Binary alloy on the hexagonal diamond lattice, with V₁, V₁′, V₂ and V₂′

The infinite hexagonal diamond lattice has sites (1,0,−1), (0,0,0), (0,0,3), (1,0,4), repeated with periods (1,1,0), (−1,2,0) and (0,0,8), with metric R² = 8x² + 8xy + 8y² + z². Each site has an occupation n = 0 or 1, and H = Σ V nᵢnⱼ, counting each pair once, with couplings labelled by symmetry class. A solute atom has n = 1, and a host atom n = 0.

class | R² | example | pairs per site
1 | 9 | (1,0,−1) to (0,0,0), Δz = ±1 | 3/2
1′ | 9 | (0,0,0) to (0,0,3), Δz = ±3 | 1/2
2 | 24 | (0,0,0) to (1,1,0), Δz = 0 | 3
2′ | 24 | (0,0,0) to (1,0,4), Δz = ±4 | 3

Bound the least energy per site E₀ at each concentration θ from 0 to 1/2, for (V₁, V₁′, V₂, V₂′) = (5, 4, 5, 4), (5, 3, 3, 1), (−12, 3, 7, 12), (5, 1, 2, 1) and (12, 3, 5, 4).

With spatial averages θ = ⟨n⟩ and P = ⟨nᵢnⱼ⟩, the energy per site is E = (3/2)V₁P₁ + (1/2)V₁′P₁′ + 3V₂P₂ + 3V₂′P₂′. An inequality that holds in every state of a small cluster can be averaged over all the cluster's symmetry images. That makes it a linear constraint on these moments in any configuration, periodic or not. Below, a, b, c, … are the values on a cluster's sites, in order, and brackets give the classes of their pairs. Coexisting domains of two structures attain the chord between their points (θ, E). Kanamori's method proves a chord to be E₀ by writing E minus the chord as a sum of nonnegative terms.

For (5, 4, 5, 4), E = (15/2)P₁ + 2P₁′ + 15P₂ + 12P₂′. A search of periodic cells suggests these structures, with moments (θ, P₁, P₁′, P₂, P₂′):
I: the pure host; (0, 0, 0, 0, 0); E = 0
II: solute atoms only where 2x + z ≡ 0 mod 5 (20-site cell, space group C2/c); (1/5, 0, 0, 0, 0); E = 0
III: solute atoms only at (0,2,−1), (0,0,0), (0,0,3), (0,2,4), with periods (0,0,8), (2,2,0), (−2,4,0) (16-site cell, space group P6₃/mmc); (1/4, 0, 1/4, 0, 0); E = 1/2
IV: solute atoms only where 8x + 3z ≡ 0, 4, 5, 17 mod 24 (12-site cell, space group C222₁); (1/3, 1/9, 0, 0, 1/9); E = 13/6
V: solute atoms only where 2x + z ≡ 0, 1 mod 5 (20-site cell, space group C2/c); (2/5, 2/15, 0, 1/15, 2/15); E = 18/5
VI: solute atoms only where x + y ≡ 0 mod 2 (8-site cell, space group Pmma); (1/2, 1/6, 1/2, 1/6, 1/6); E = 27/4

Chord I–II is exact, as E = (15/2)P₁ + 2P₁′ + 15P₂ + 12P₂′ ≥ 0.
On the centred tetrahedron a (1,0,−4), b (1,0,−1), c (2,−1,0), d (0,0,0), e (1,1,0) [bc, bd, be in class 1; ab in 1′; cd, ce, de in 2; ac, ad, ae in 2′], the integer N = a+b+c+d+e has ⟨N⟩ = 5θ and ⟨N²⟩ = 5θ + 6P₁ + 2P₁′ + 6P₂ + 6P₂′, so (N−1)(N−2) ≥ 0 gives L₁ = 1 − 5θ + 3P₁ + P₁′ + 3P₂ + 3P₂′ ≥ 0.
Chord II–III is exact, as E − (10θ − 2) = 2L₁ + (3/2)P₁ + 9P₂ + 6P₂′ ≥ 0.
On the regular tetrahedron a (2,−1,0), b (0,0,0), c (1,1,0), d (1,0,4) [ab, ac, bc in 2; ad, bd, cd in 2′], N = a+b+c+d has ⟨N⟩ = 4θ and ⟨N²⟩ = 4θ + 6P₂ + 6P₂′, so (N−1)(N−2) ≥ 0 gives L₂ = 1 − 4θ + 3P₂ + 3P₂′ ≥ 0.
On the tetrahedron a (1,0,−1), b (2,−1,0), c (0,0,0), d (1,1,0) [ab, ac, ad in 1; bc, bd, cd in 2], N = a+b+c+d has ⟨N⟩ = 4θ and ⟨N²⟩ = 4θ + 6P₁ + 6P₂, so (N−1)(N−2) ≥ 0 gives L₃ = 1 − 4θ + 3P₁ + 3P₂ ≥ 0.
Chord III–IV is exact, as E − (20θ − 9/2) = 2L₁ + 2L₂ + (1/2)L₃ + (3/2)P₂ ≥ 0.
Chord IV–V is exact, as E − ((43/2)θ − 5) = (3/2)L₁ + (5/2)L₂ + L₃ + (1/2)P₁′ ≥ 0.
On (2,−1,0), (0,0,0), (1,1,0) [all pairs in class 2], (a+b+c−1)(a+b+c−2) ≥ 0 gives L₄ = 1 − 3θ + 3P₂ ≥ 0.
On the sites of L₁, N = a+b+c+d+e has ⟨N⟩ = 5θ and ⟨N²⟩ = 5θ + 6P₁ + 2P₁′ + 6P₂ + 6P₂′, so (N−2)(N−3) ≥ 0 gives L₅ = 3 − 10θ + 3P₁ + P₁′ + 3P₂ + 3P₂′ ≥ 0.
Chord V–VI is exact, as E − ((63/2)θ − 9) = 2L₂ + (1/2)L₃ + (1/2)L₄ + 2L₅ ≥ 0.

The formation energies E − (73/2)θ are −73/10 (II), −69/8 (III), −10 (IV), −11 (V) and −23/2 (VI). A linear program at fixed θ also bounds E₀, starting from the range that the one-site moment leaves each term alone (Fréchet's inequalities). The table gives its bound at the θ of II, III, IV, V and VI as larger clusters are admitted, and the worst gap there, relative to the 19/8 by which VI beats a random arrangement with the same θ, which has E = 73/8.

θ | 1/5 | 1/4 | 1/3 | 2/5 | 1/2 | gap
each term alone (Fréchet) | 0 | 0 | 0 | 0 | 0 | 284%
plus L on ≤ 3 sites | 0 | 0 | 0 | 1 | 5/2 | 179%
plus L on ≤ 4 sites | 0 | 0 | 5/3 | 3 | 5 | 74%
plus L on ≤ 5 sites | 0 | 1/2 | 13/6 | 18/5 | 27/4 | 0

For (5, 3, 3, 1), E = (15/2)P₁ + (3/2)P₁′ + 9P₂ + 3P₂′. The candidates are:
I: θ = 0, E = 0
II: θ = 1/5, E = 0
VII: solute atoms only at (0,2,−1), (0,0,0), (3,0,3), (1,0,4), with periods (0,0,8), (2,2,0), (−2,4,0) (16-site cell, space group Cmce); (1/4, 0, 0, 0, 1/12); E = 1/4
IV: θ = 1/3, E = 7/6
V: θ = 2/5, E = 2
VIII: solute atoms only where x − y + 3z ≡ 0, 1 mod 6 (8-site cell, space group Pnnm); (1/2, 1/6, 0, 1/6, 1/3); E = 15/4

Chord I–II is exact, as E = (15/2)P₁ + (3/2)P₁′ + 9P₂ + 3P₂′ ≥ 0.
Chord II–VII is exact, as E − (5θ − 1) = L₁ + (9/2)P₁ + (1/2)P₁′ + 6P₂ ≥ 0.
Chord VII–IV is exact, as E − (11θ − 5/2) = L₁ + (3/2)L₃ + (1/2)P₁′ + (3/2)P₂ ≥ 0.
Chord IV–V is exact, as E − ((25/2)θ − 3) = (1/2)L₁ + (1/2)L₂ + 2L₃ + P₁′ ≥ 0.
Chord V–VIII is exact, as E − ((35/2)θ − 5) = (3/2)L₃ + (1/2)L₄ + L₅ + (1/2)P₁′ ≥ 0.
The formation energies E − 21θ are −21/5 (II), −5 (VII), −35/6 (IV), −32/5 (V) and −27/4 (VIII). At θ = 1/2 the linear program's bound, with Fréchet's inequalities always kept, drops from 15/4 to 3 without L₃, 7/2 without L₄ and 13/4 without L₅. No other single L matters there.

For (−12, 3, 7, 12), E = −18P₁ + (3/2)P₁′ + 21P₂ + 36P₂′. The candidates are:
I: θ = 0, E = 0
IX: solute atoms only at (1,0,−1), (0,0,0), (3,0,3), (0,2,4), with periods (0,0,8), (2,2,0), (−2,4,0) (16-site cell, space group Cmce); (1/4, 1/12, 0, 0, 0); E = −3/2
X: solute atoms only where 4x + 4y + 3z ≡ 0, 1, 4, 21 mod 24 (24-site cell, space group Pnna); (1/3, 2/9, 0, 1/9, 0); E = −5/3
XI: solute atoms only where 2x − 5y + 6z ≡ 0, 3, 11, 14, 15, 23 mod 24 (32-site cell, space group C2/m); (3/8, 1/4, 0, 1/6, 0); E = −1
XII: solute atoms only where 2x − 2y + 3z ≡ 2, 3 mod 6 (4-site cell, space group P-3m1); (1/2, 1/2, 0, 1/2, 0); E = 3/2

On the sites of L₃, N = b+c+d−a has ⟨N⟩ = 2θ and ⟨N²⟩ = 4θ − 6P₁ + 6P₂, so N(N−1) ≥ 0 gives L₆ = θ − 3P₁ + 3P₂ ≥ 0.
Chord I–IX is exact, as E + 6θ = 6L₆ + (3/2)P₁′ + 3P₂ + 36P₂′ ≥ 0.
Chord IX–X is exact, as E − (−2θ − 1) = L₂ + 6L₆ + (3/2)P₁′ + 33P₂′ ≥ 0.
On the sites of L₁, N = a−b+c+d+e has ⟨N⟩ = 3θ and ⟨N²⟩ = 5θ − 6P₁ − 2P₁′ + 6P₂ + 6P₂′, so (N−1)(N−2) ≥ 0 gives L₇ = 1 − 2θ − 3P₁ − P₁′ + 3P₂ + 3P₂′ ≥ 0.
Chord X–XI is exact, as E − (16θ − 7) = L₂ + 6L₇ + (15/2)P₁′ + 15P₂′ ≥ 0.
On a (1,0,−1), b (0,0,0), c (0,0,3), d (1,0,4) [ab, cd in 1; bc in 1′; ac, bd in 2′; ad in a further class 3, with R² = 25], N = a+b+c+d has ⟨N⟩ = 4θ and ⟨N²⟩ = 4θ + 4P₁ + 2P₁′ + 4P₂′ + 2P₃, so (N−1)(N−2) ≥ 0 gives 1 − 4θ + 2P₁ + P₁′ + 2P₂′ + P₃ ≥ 0. On a (1,0,−1), b (2,−1,0), c (0,0,0), d (1,1,0), e (1,0,4) [ab, ac, ad in 1; bc, bd, cd in 2; be, ce, de in 2′; ae in 3], N = b+c+d+e−a has ⟨N⟩ = 3θ and ⟨N²⟩ = 5θ − 6P₁ + 6P₂ + 6P₂′ − 2P₃, so (N−1)(N−2) ≥ 0 gives 1 − 2θ − 3P₁ + 3P₂ + 3P₂′ − P₃ ≥ 0. Adding these two cancels P₃ and leaves L₈ = 2 − 6θ − P₁ + P₁′ + 3P₂ + 5P₂′ ≥ 0.
Chord XI–XII is exact, as E − (20θ − 17/2) = (11/2)L₇ + (3/2)L₈ + (11/2)P₁′ + 12P₂′ ≥ 0.
The formation energies E − (81/2)θ are −93/8 (IX), −91/6 (X), −259/16 (XI) and −75/4 (XII). At θ = 1/2 the linear program's bound drops from 3/2 to −5/4 without L₇ and 1 without L₈. No other single L matters there.

For (5, 1, 2, 1), E = (15/2)P₁ + (1/2)P₁′ + 6P₂ + 3P₂′. The candidates are:
I: θ = 0, E = 0
II: θ = 1/5, E = 0
III: θ = 1/4, E = 1/8
XIII: solute atoms only where 2x − 5y ≡ 0, 3, 11, 14, 15, 23 mod 24 (32-site cell, space group Cmcm); (3/8, 0, 3/8, 1/6, 0); E = 19/16
XIV: solute atoms only at (0,−1,−1), (4,0,−1), (2,1,−1), (0,2,−1), (2,−1,0), (0,0,0), (0,3,0), (1,4,0), (2,−1,3), (0,0,3), (0,3,3), (1,4,3), (0,−1,4), (4,0,4), (2,1,4), (0,2,4), with periods (0,0,8), (3,3,0), (−3,6,0) (36-site cell, space group Cmcm); (4/9, 2/27, 4/9, 5/27, 2/27); E = 19/9
VI: θ = 1/2, E = 3

Chord I–II is exact, as E = (15/2)P₁ + (1/2)P₁′ + 6P₂ + 3P₂′ ≥ 0.
Chord II–III is exact, as E − ((5/2)θ − 1/2) = (1/2)L₁ + 6P₁ + (9/2)P₂ + (3/2)P₂′ ≥ 0.
Chord III–XIII is exact, as E − ((17/2)θ − 2) = (1/2)L₁ + (3/2)L₃ + (3/2)P₁ + (3/2)P₂′ ≥ 0.
On a (3,−1,−1), b (1,0,−1), c (−1,1,−1), d (2,1,−1), e (0,2,−1), f (1,3,−1), g (2,−1,0), k (0,0,0), l (3,0,0), m (1,1,0), o (−1,2,0), p (2,2,0), r (0,3,0), add these lines, whose means follow the arrows:
  −2(a + c + f) − 3(g + k + l + o + p + r) − 4(b + d + e + m) → −40θ
  3(bg + bk + dl + dp + eo + er) + 2(ag + al + bm + ck + co + dm + em + fp + fr) → 36P₁
  2(gk + lp + or) + ab + ad + bc + ce + df + ef + gm + km + lm + mo + mp + mr → 18P₂
Over 2¹³ states the least sum is −12, so L₉ = 6 − 20θ + 18P₁ + 9P₂ ≥ 0.
Chord XIII–XIV is not proved: E − ((133/10)θ − 289/75) = (11/150)L₁ + (1/2)L₂ + (32/75)L₅ + (1/3)L₉ ≥ 0 falls 4/75 short.
On (1,0,−1), (0,0,0), (1,1,0) [ab, ac in 1; bc in 2], (a+b+c−1)(a+b+c−2) ≥ 0 gives L₁₀ = 1 − 3θ + 2P₁ + P₂ ≥ 0.
Chord XIV–VI is exact, as E − (16θ − 5) = (1/2)L₂ + (1/2)L₅ + 3L₁₀ ≥ 0.
The formation energies E − 17θ are −17/5 (II), −33/8 (III), −83/16 (XIII), −49/9 (XIV) and −11/2 (VI). At θ = 1/2 the linear program's bound drops from 3 to 11/4 without L₅ and 35/12 without L₁₀. No other single L matters there.

For (12, 3, 5, 4), E = 18P₁ + (3/2)P₁′ + 15P₂ + 12P₂′. The candidates are:
I: θ = 0, E = 0
II: θ = 1/5, E = 0
III: θ = 1/4, E = 3/8
XIII: θ = 3/8, E = 49/16
XV: solute atoms only at (7,0,−1), (−4,1,−1), (8,1,−1), (0,2,−1), (1,6,−1), (0,8,−1), (2,−1,0), (0,0,0), (3,0,0), (4,1,0), (2,2,0), (1,4,0), (2,−1,3), (0,0,3), (3,0,3), (4,1,3), (2,2,3), (1,4,3), (7,0,4), (−4,1,4), (8,1,4), (0,2,4), (1,6,4), (0,8,4), with periods (0,0,8), (3,3,0), (−6,9,0) (60-site cell, space group Cmcm); (2/5, 0, 2/5, 2/9, 0); E = 59/15
XVI: solute atoms only at (2,−2,−1), (1,0,−1), (4,0,−1), (7,0,−1), (5,1,−1), (0,2,−1), (−2,3,−1), (0,0,0), (3,0,0), (−2,1,0), (2,2,0), (3,3,0), (1,4,0), (0,6,0), (0,0,3), (3,0,3), (−2,1,3), (2,2,3), (3,3,3), (1,4,3), (0,6,3), (2,−2,4), (1,0,4), (4,0,4), (7,0,4), (5,1,4), (0,2,4), (−2,3,4), with periods (0,0,8), (4,4,0), (−4,8,0) (64-site cell, space group Cmcm); (7/16, 1/24, 7/16, 11/48, 1/24); E = 171/32
XVII: solute atoms only where x − y ≡ 1 mod 3 (4-site cell, space group P-6m2); (1/2, 0, 1/2, 1/2, 0); E = 33/4

Chord I–II is exact, as E = 18P₁ + (3/2)P₁′ + 15P₂ + 12P₂′ ≥ 0.
Chord II–III is exact, as E − ((15/2)θ − 3/2) = (3/2)L₁ + (27/2)P₁ + (21/2)P₂ + (15/2)P₂′ ≥ 0.
Chord III–XIII is exact, as E − ((43/2)θ − 5) = (3/2)L₁ + (5/2)L₂ + L₃ + (21/2)P₁ ≥ 0.
On the sites of L₁, N = 2a+b+c+d+e has ⟨N⟩ = 6θ and ⟨N²⟩ = 8θ + 6P₁ + 4P₁′ + 6P₂ + 12P₂′, so (N−2)(N−3) ≥ 0 gives L₁₁ = 3 − 11θ + 3P₁ + 2P₁′ + 3P₂ + 6P₂′ ≥ 0.
On a (2,−1,0), b (0,0,0), c (3,0,0), d (1,1,0), e (−1,2,0), f (2,2,0), g (0,3,0), k (1,0,4), l (2,1,4), m (0,2,4), add:
  −(a + b + c + e + f + g) − 3(k + l + m) − 5d → −20θ
  ab + ad + bd + cd + cf + de + df + dg + eg + kl + km + lm − (ac + be + fg) → 9P₂
  3(dk + dl + dm) + 2(ak + bk + cl + em + fl + gm) → 21P₂′
Over 2¹⁰ states the least sum is −6, so L₁₂ = 6 − 20θ + 9P₂ + 21P₂′ ≥ 0.
Chord XIII–XV is not proved: E − ((209/6)θ − 1133/112) = (13/16)L₂ + (5/14)L₅ + (71/84)L₉ + (4/7)L₁₁ + (27/112)L₁₂ ≥ 0 falls 13/112 short.
On (1,0,−4), (0,0,0), (1,1,0) [bc in 2; ab, ac in 2′], (a+b+c−1)(a+b+c−2) ≥ 0 gives L₁₃ = 1 − 3θ + P₂ + 2P₂′ ≥ 0.
Chord XV–XVI is not proved: E − ((677/18)θ − 4853/432) = (131/432)L₂ + (3/2)L₅ + (3/4)L₉ + (131/432)L₁₂ + (1/9)L₁₃ ≥ 0 falls 53/432 short, at moments (5/12, 7/216, 29/72, 7/36, 1/36) for which no structure was found.
Chord XVI–XVII is exact, as E − ((93/2)θ − 15) = (3/2)L₅ + (27/4)L₁₀ + (15/4)L₁₃ ≥ 0.
The formation energies E − (93/2)θ are −93/10 (II), −45/4 (III), −115/8 (XIII), −44/3 (XV), −15 (XVI) and −15 (XVII). At θ = 7/16 the linear program's bound drops from 171/32 to 333/64 without L₅ and 511/96 without L₁₀. No other single L matters there.

The searches whose results were kept took 1 s.